A one-dimensional cluster ABC with contact forces

The real line holds one particle A of mass 9, one particle B of mass 2 and a fixed centre C. H = Σpᵢ²/2mᵢ + Σgᵢⱼδ(xᵢ − xⱼ) over three pairs (ħ = 1), where g(AB) = −2, g(AC) = −2 and g(BC) = 1. Is ABC stable, and where is the bottom E of its spectrum?

Decimal bounds, including those on the margin of stability, are rounded outwards (lower ones down, upper ones up). Percentages come from the printed bounds.

A pair of reduced mass μ has the cusp exp(−κ|x|), with κ = −μg: κ(AB) = 2 × 18/11 = 36/11, κ(AC) = 2 × 9 = 18 and κ(BC) = −1 × 2 = −2. So AB is bound at −½ × 36/11 × 2 = −36/11 and AC is bound at −½ × 18 × 2 = −18.

Share each particle's kinetic energy equally among its attractive pairs (two for A, one for B), which then have reduced masses μ(AB) = 9/5 and μ(AC) = 18. Dropping the BC repulsion leaves E ≥ −Σμg²/2 = −198/5 = −39.6000.

Barta: E is at least the least Hψ/ψ of any positive ψ. The product ψ of the three cusps cancels every δ, and decays in each gap at the rate a = Σκ of the pairs spanning it. With vᵢ = −∂ᵢ ln ψ/mᵢ, the three orderings up to reflection have
ordering | a | v | Hψ/ψ = −Σ½mv² | probability
ABC | 234/11, 16 | −26/11, 29/11, 0 | −3042/121 − 841/121 = −353/11 | 7/212
ACB | 234/11, 14/11 | −26/11, 0, 7/11 | −3042/121 − 49/121 = −281/11 | 22/53
BAC | 14/11, 16 | −7/11, −18/11, 0 | −49/121 − 1458/121 = −137/11 | 117/212
The least value, in ABC, proves E ≥ −353/11 ≥ −32.0910. The probabilities go as 1/Πa, and averaging gives E ≤ −10807/583 ≤ −18.5368.

The v need not be a gradient. Squaring ∂ᵢ + mᵢvᵢ proves E ≥ −max Σ½mv² whenever the separation speeds of two neighbours, before and after their exchange, add up to at least −2g: 4 for AB, 4 for AC and −2 for BC. The centre C keeps v = 0. The optimum rounds to this, with v reversed and negated in mirror images.
ordering | v | Σ½mv²
ABC | −1.6, 2.83, 0 | 19.5289
ACB | −2.05, 0, 0.83 | 19.60015
BAC | −1.52, −1.95, 0 | 19.42165
In ACB, for instance, AC has 2.05 + 1.95 = 4 with CAB and CB has 0.83 − 2.83 = −2 with ABC. Hence E ≥ −19.60015.

For an upper bound, let the rate in a gap depend freely on the two groups that it separates: a = 19.8 for A–BC, 2 for B–AC and 18 for C–AB.
ordering | probability, rounded to sum to 1 | v | Σ½mv² | contacts Σga
ABC | 0.0502 | −2.2, 0.9, 0 | 22.59 | −39.6 + 18 = −21.6
ACB | 0.4523 | −2.2, 0, 1 | 22.78 | −39.6 + 2 = −37.6
BAC | 0.4975 | −1, −16/9, 0 | 15.22 | −4 − 36 = −40
The unrounded entries give E ≤ −18.9793, and sums of 3, 8 and 24 such functions give −19.0808, −19.1784 and −19.1877 (0.69 s).

Against E ≤ −19.1877, relative gaps are 106% for shared kinetic energy, 67% for Barta and 1.7% for the unrounded v, whose bound is −19.5171 (10 ms). Dropping the BC repulsion lowers that to −21.854. Uncertified, the optimum's multipliers (and the trial state) give probability 0.480 (0.478) to ACB, 0.429 (0.468) to BAC and 0.091 (0.054) to ABC, while ⟨δ⟩ is 2.62 (2.16) for AB, 17.69 (17.90) for AC and 1.59 (1.76) for BC.

Thresholds are −18 for B + AC, −36/11 for C + AB and 0 for A + BC. So ABC is stable, by at least 1.1877 and at most 1.5171, against B + AC.